The first gap of a non-separable two-dimensional optical lattice, without searching the zone

An atom in the infinite continuum has H = −(∂x² + 1.5∂y²) + V, of period 2π in each coordinate, with

V = −1.5 C₁ − C₂ − 1.5 C₃ + 0.5 C₄ + 0.8 C₅ + 2 C₆
C₁ = cos x
C₂ = cos y
C₃ = cos 2x
C₄ = cos x cos y
C₅ = cos 2y
C₆ = cos 2x cos y

All quantities are dimensionless, and Eₙ(k) is the nth Bloch level. Bound Δ = min E₂(k) − max E₁(k).

Bounds are rounded outwards (lower ones down, upper ones up). Percentages and bounds on Δ come from the printed numbers.

First compare with separable potentials. For factors in [−1, 1], a product falls short of 1 by at most the sum of their shortfalls, and is at most the mean of their squares. Both bounds are exact at the origin:

−1 + cos x + cos y ≤ C₄ ≤ 1/2 + (1/4) cos 2x + (1/4) cos 2y
−1 + cos 2x + cos y ≤ C₆ ≤ 1/2 + (1/4) cos 4x + (1/4) cos 2y
V ≥ V₋ = −2.5 − cos x + 0.5 cos 2x + 1.5 cos y + 0.8 cos 2y
V ≤ V₊ = 1.25 − 1.5 cos x − 1.375 cos 2x + 0.5 cos 4x − cos y + 1.425 cos 2y

Their bands are sums of one-dimensional bands, whose edges are periodic or antiperiodic levels. Leaving out the constants:

axis | V₋: band 1 starts above | V₋: band 2 starts above | V₊: band 1 ends below
x | −0.324 | 0.438 | −1.208
y | −0.484 | 0.639 | −0.195

So E₁ ≤ 1.25 − 1.208 − 0.195 = −0.153 and, exciting along x, E₂ ≥ −2.5 + 0.438 − 0.484 = −2.546. These bounds overlap, so they don't decide whether there is a gap.

Next put walls at x, y = ±π. Every Bloch state is allowed by free (Neumann) walls, and every state within hard (Dirichlet) walls obeys any Bloch condition. So at all k, E₂ is at least the second free level N₂, and E₁ at most the first hard level D₁. The box's states separate by parity. Term by term V ≥ −(1.5×1 + 1×1 + 1.5×1 + 0.5×1 + 0.8×1 + 2×1) = −7.3, and subdividing the cell proves V ≥ v = −4.16.

The factor cosⁿ(x/2) vanishes on the walls, and has ⟨−∂x²⟩ = n²/(8n − 4) and ⟨cos hx⟩ = n!²/[(n − h)!(n + h)!]. The product with n = 3 and 1 has kinetic energy 9/20 + 3/8, and ⟨C₁⟩ = 3/4, ⟨C₂⟩ = 1/2, ⟨C₃⟩ = 3/10, ⟨C₄⟩ = 3/8, ⟨C₅⟩ = 0 and ⟨C₆⟩ = 3/20. So D₁ ≤ −0.762.

N₂ is the least of the second all-even free level and the other parities' lowest ones.

In large bases of sines and cosines, Ritz's method and a Schur complement, with V ≥ −4.16 on the omitted functions, give:

walls | first function | its energy | lowest level | second level
free | 1 | 0 | [−1.481, −1.480] | [0.286, 0.287]
free | sin(y/2) | 0.875 | [−1.248, −1.247] | –
free | sin(x/2) | 1 | [0.453, 0.454] | –
free | sin(x/2) sin(y/2) | 2 | [1.396, 1.397] | –
hard | cos(x/2) cos(y/2) | −0.5 | [−0.948, −0.947] | –

So N₂ ≥ −1.248, from the sin(y/2) level, D₁ ≤ −0.947, and Δ ≥ −0.301. Conversely, E₂ ≤ −0.957 at k = (0, 1/2) and E₁ ≥ −1.247 at (1/2, 1/2), so Δ ≤ 0.290. Here the bound on D₁ is 0.300 above that on E₁ and the bound on N₂ is 0.291 below that on E₂. Smaller bases, with at least one function for each level, fall short of that upper bound on Δ as follows.

kinetic energy up to | free functions | N₂ ≥ | D₁ ≤ | Δ ≥ | relative shortfall | time
1 | 5 | −3.32 | −0.49 | −2.83 | 1076% | 9 ms
2.5 | 10 | −2.32 | −0.49 | −1.83 | 731% | 18 ms
5 | 17 | −1.34 | −0.77 | −0.57 | 297% | 10 ms
10 | 33 | −1.26 | −0.93 | −0.33 | 214% | 20 ms
20 | 60 | −1.25 | −0.94 | −0.31 | 207% | 19 ms

Moving one pair of walls to 0 and 2π gives N₂ ≥ −1.478 and D₁ ≤ 0.546 for x; N₂ ≥ −0.958 and D₁ ≤ −1.246 for y. The best of these proves Δ ≥ 0.288.